The 5pσ level of NBe¹⁰⁺ at R = 1 bohr

An electron in ℝ³ has H = −½Δ − 7/r_A − 4/r_B in atomic units, with A and B fixed 1 apart. In ξ = r_A+r_B and η = r_B−r_A, 5pσ has axial angular momentum m = 0, 3 nodes in ξ and one node in η. We enclose the 5pσ eigenvalue E.

Bounds are rounded outwards (lower ones down, upper ones up). Gaps and percentages come from the printed numbers, unless stated otherwise.

At R = 0 the level is the 5p state of charge 11, at −121/50. 4sσ and 5pσ never cross, so at large R they end at −49/32 (n = 4 on A) and −49/50 (n = 5 on A), 5pσ with parabolic numbers n₁ = 3, n₂ = 1.

With E = −2p², 2r_Ar_B(H−E) splits into
X = −∂(ξ²−1)∂ + p²(ξ²−1) − 11ξ on ξ > 1 and Y = −∂(1−η²)∂ + p²(1−η²) − 3η on |η| < 1.
Let α be X's fourth eigenvalue, and β Y's second. Both grow with p, and they cancel at the p of 5pσ. So any p and λ with α ≥ λ ≥ −β prove E ≥ −2p², and the reverse inequalities prove the reverse.

For a lower bound take p = 1.1 and λ = −2.5, and put ν = 11/2p = 5 and x = 2.2(ξ−1). Expand in Laguerre functions, f = e^(−x/2) Σ cₖLₖ(x). X is the diagonal 4.4(k+1/2) − ν(ν−1) − 11, plus D†D with D = x d/dx + x/2 − 4. D†D is a sum of squares that link neighbouring k. Dropping the squares that reach k ≥ 6 can only lower X + 2.5. It leaves a diagonal tail ≥ 0.100 and this form, exact in the proof and rounded here:
−26.3c₀² − 21.9c₁² − 17.5c₂² − 13.1c₃² − 8.7c₄² − 4.3c₅² + (4c₀ + c₁)² + (3c₁ + 2c₂)² + (2c₂ + 3c₃)² + (c₃ + 4c₄)² + (5c₅)².
Gaussian elimination, here and below on the exact form, gives the pivots −10.3 (c₀), −10.3 (c₁), −6.02 (c₂), 2.88 (c₃), 1.74 (c₄), 20.7 (c₅). Each negative one counts an eigenvalue under λ, and with 3 negative pivots, α ≥ −2.5.

On series Σ (2l+1)uₗPₗ(η) of Legendre polynomials, Y − 2.5 has the form Σ [(2l+1)(l²+l−5.5)uₗ² + 3(l+1)(uₗ−uₗ₊₁)² + 1.21(l+1)(l+2)(uₗ−uₗ₊₂)²/(2l+3)]. Dropping the squares that reach l ≥ 3 leaves a tail ≥ 6.5 and this symmetric 3×3 band matrix:
l | diagonal | to l+1 | to l+2 | pivot
0 | −1.693 | −3 | −0.8067 | −1.69
1 | −1.5 | −6 | – | 3.81
2 | 9.307 | – | – | 4.21
With one negative pivot, β ≥ 2.5 and E ≥ −2(1.1)² ≥ −2.42.

For an upper bound keep every square, but set the coefficients with k ≥ 6 or l ≥ 3 to zero, which can only raise α and β. At p = 1.07, λ = −3.2 and ν = 550/107, X + 3.2 gives
−26.94c₀² − 22.66c₁² − 18.38c₂² − 14.10c₃² − 9.821c₄² − 5.541c₅² + (4.140c₀ + c₁)² + (3.140c₁ + 2c₂)² + (2.140c₂ + 3c₃)² + (1.140c₃ + 4c₄)² + (0.1402c₄ + 5c₅)² + (−0.8598c₅)²,
with pivots −9.80 (c₀), −10.1 (c₁), −5.88 (c₂), 3.21 (c₃), −0.275 (c₄), 22.0 (c₅), so α < −3.2. Y − 3.2 gives Σ [(2l+1)(l²+l−6.2)uₗ² + 3(l+1)(uₗ−uₗ₊₁)² + 1.1449(l+1)(l+2)(uₗ−uₗ₊₂)²/(2l+3)]:
l | diagonal | to l+1 | to l+2 | pivot
0 | −2.437 | −3 | −0.7633 | −2.44
1 | −2.226 | −6 | – | 1.47
2 | 16.73 | – | – | −0.486
With 2 negative pivots, β < 3.2 and E < −2.28.

Keeping N Laguerre and L Legendre terms, and tuning p, gives these bounds on E. The spreads are the distances between the two bounds on α, and on β, at the true p.
N | L | α spread | β spread | lower | upper | gap/(−E) | time
0 | 0 | – | – | −4.67 | none | – | 6 ms
5 | 3 | 5 | 0.5 | −2.73 | −2.29 | 19% | 7 ms
6 | 3 | 1 | 0.5 | −2.41 | −2.29 | 5.2% | 6 ms
8 | 5 | 2×10⁻⁶ | 0.003 | −2.30323 | −2.30291 | 0.014% | 8 ms
8 | 7 | 2×10⁻⁶ | 8×10⁻⁷ | −2.30291995 | −2.30291965 | 1.3×10⁻⁵% | 7 ms
10 | 9 | 6×10⁻⁸ | 5×10⁻¹¹ | −2.3029198216 | −2.3029198148 | 3.0×10⁻⁷% | 9 ms
The first row, with no squares, solves 14p + 5.5/p − 30.25/p² = 12. With long cuts but one whole group of squares omitted, the bound is −3.81 without D†D (65% too low), −2.80 without 3(1−η) (22% too low) and −2.389 without p²(1−η²) (3.7% too low).

Uncertified, the eigenfunctions of X and Y for 5pσ have ⟨ξ⟩ = 3.164, ⟨ξ²⟩ = 16.81, ⟨η⟩ = −0.237 and ⟨η²⟩ = 0.422. So ⟨1/r_A⟩ = 2(3.164 − 0.237)/(16.81 − 0.422) = 0.357, ⟨1/r_B⟩ = 2(3.164 + 0.237)/(16.81 − 0.422) = 0.415. Their unrounded values give ⟨−½Δ⟩ = 1.86 and, by the virial theorem, dE/dR = 0.44.

Changing B's charge at R = 1, cuts that reach a gap of 0.01% before rounding give:
Z_B | p | N | L | E
0 | 0.70 | 9 | 6 | [−0.98007, −0.97999]
1 | 0.79 | 8 | 6 | [−1.2536, −1.2535]
2 | 0.88 | 8 | 6 | [−1.5625, −1.5624]
3 | 0.98 | 7 | 6 | [−1.9109, −1.9107]
4 | 1.1 | 7 | 6 | [−2.3030, −2.3029]
5 | 1.2 | 6 | 5 | [−2.7412, −2.7409]
6 | 1.3 | 6 | 5 | [−3.2198, −3.2196]